Random springs in a harmonic rectangular lattice: the zero-point energy

Atoms of mass 1 on the infinite rectangular lattice have one displacement x each. A site has 2 horizontal bonds and 2 vertical bonds. A bond costs ½K(x_i − x_j)², with K = 1 (horizontal) and 3 (vertical), and each site has a tether x². Independently, with probability 1/3, each bond has its stiffness multiplied by 3.
Bound the quantum ground-state energy per atom, e, with ħ = 1.

Bounds and ranges, including those in percent, are rounded outwards (lower ends down, upper ends up). Gaps and other percentages come from the printed bounds.

Let ξ = 1 or 3 be the factor on a bond's stiffness, so that ξ_k = ⟨ξᵏ⟩ = 5/3, 11/3, 29/3, 83/3. With D the force-constant matrix in mass-weighted coordinates, e = ½ tr √D per atom. This is 1.53573 to 1.53574 if every ξ = 1, and 2.44495 to 2.44496 if every ξ = 3. It is jointly concave in the ξ's and, as a trace norm, jointly convex in their square roots. By Jensen's inequality, the uniform crystal with ξ = 5/3 gives e ≤ 1.8891, and that with ξ = 1.547 ≤ ⟨√ξ⟩² gives e ≥ 1.8307. Raising one ξ lowers D^(−1/2), and with it the slope of e in any other, so e is also concave in the probability. Two pure domains thus give e ≥ 2/3 × 1.53573 + 1/3 × 2.44495 ≥ 1.8388.

At most μ₀ = 1 mode per atom can have ω > 0. The moments μ_k = tr Dᵏ per atom are sums over closed walks on the springs. Staying on one has the weight K(1/m_i + 1/m_j), and stepping to another at the same atom ±K/m (a tether is a spring with one end fixed). Using one bond j times brings a factor ξ_j:
μ₁ = 2 + 8ξ₁ = 46/3
μ₂ = 4 + 32ξ₁ + 40ξ₂ + 44ξ₁² = 2936/9
μ₃ = 8 + 96ξ₁ + 240ξ₂ + 264ξ₁² + 224ξ₃ + 624ξ₁ξ₂ + 144ξ₁³ = 25280/3
μ₄ = 16 + 256ξ₁ + 960ξ₂ + 1056ξ₁² + 1792ξ₃ + 4992ξ₁ξ₂ + 1152ξ₁³ + 1312ξ₄ + 4544ξ₁ξ₃ + 2124ξ₂² + 4216ξ₁²ξ₂ + 288ξ₁⁴ = 6568700/27

Now 2e sums ω over the modes, and μ_k sums ω²ᵏ. By Hölder's inequality, e ≤ ½√(μ₀μ₁) ≤ 1.9579 and e ≥ ½√(μ₁³/μ₂) ≥ 1.6621. Polynomials that are nonnegative for ω ≥ 0 and have no odd power beyond ω, summed over the modes, do better:
(ω − 3)²(ω − 5)²(ω² + 16ω + 79) = ω⁶ − 83ω⁴ + 3811ω² − 15360ω + 17775 ≥ 0, so 30720e ≤ 17775μ₀ + 3811μ₁ − 83μ₂ + μ₃, or e ≤ 1.8738.
ω(ω − 4)²(ω − 6)²(31ω³ + 620ω² + 4444ω + 12000) = 31ω⁸ − 3368ω⁶ + 137968ω⁴ − 3200256ω² + 6912000ω ≥ 0, so 13824000e ≥ 3200256μ₁ − 137968μ₂ + 3368μ₃ − 31μ₄, or e ≥ 1.8013.

Such polynomials with n double roots need the moments up to μ_2n, and the best roots are Gauss nodes. The moments are exact, from an expansion in the fluctuations of ξ with the listed number of terms.
n | μ_2n/μ_(2n−1) | terms | e ≥ | e ≤ | gap/upper bound | seconds from n − 1 to n
2 | 28.9 | 111 | 1.817 | 1.872 | 2.9% | 0.003
3 | 32.3 | 819 | 1.8465 | 1.8634 | 0.91% | 0.006
4 | 34.1 | 5708 | 1.8561 | 1.8615 | 0.29% | 0.03
5 | 35.3 | 38428 | 1.85895 | 1.86107 | 0.11% | 0.2
6 | 36.2 | 253320 | 1.86018 | 1.86094 | 0.041% | 1
7 | 36.9 | 1647180 | 1.86059 | 1.86090 | 0.017% | 11
In all, 1.86059 ≤ e ≤ 1.86090.

The random mixture lies 1.18% to 1.21% above two pure domains. At other probabilities, with n = 6:
probability | μ₁ | μ₂ | e ≥ | e ≤ | excess over domains
0.1 | 11.6 | 177.76 | 1.63508 | 1.63566 | 0.51% to 0.56%
0.25 | 14 | 271 | 1.78103 | 1.78174 | 1.02% to 1.07%
0.5 | 18 | 444 | 2.01430 | 2.01514 | 1.20% to 1.25%
0.75 | 22 | 639 | 2.23521 | 2.23608 | 0.79% to 0.84%
0.9 | 24.4 | 766.56 | 2.36199 | 2.36285 | 0.33% to 0.38%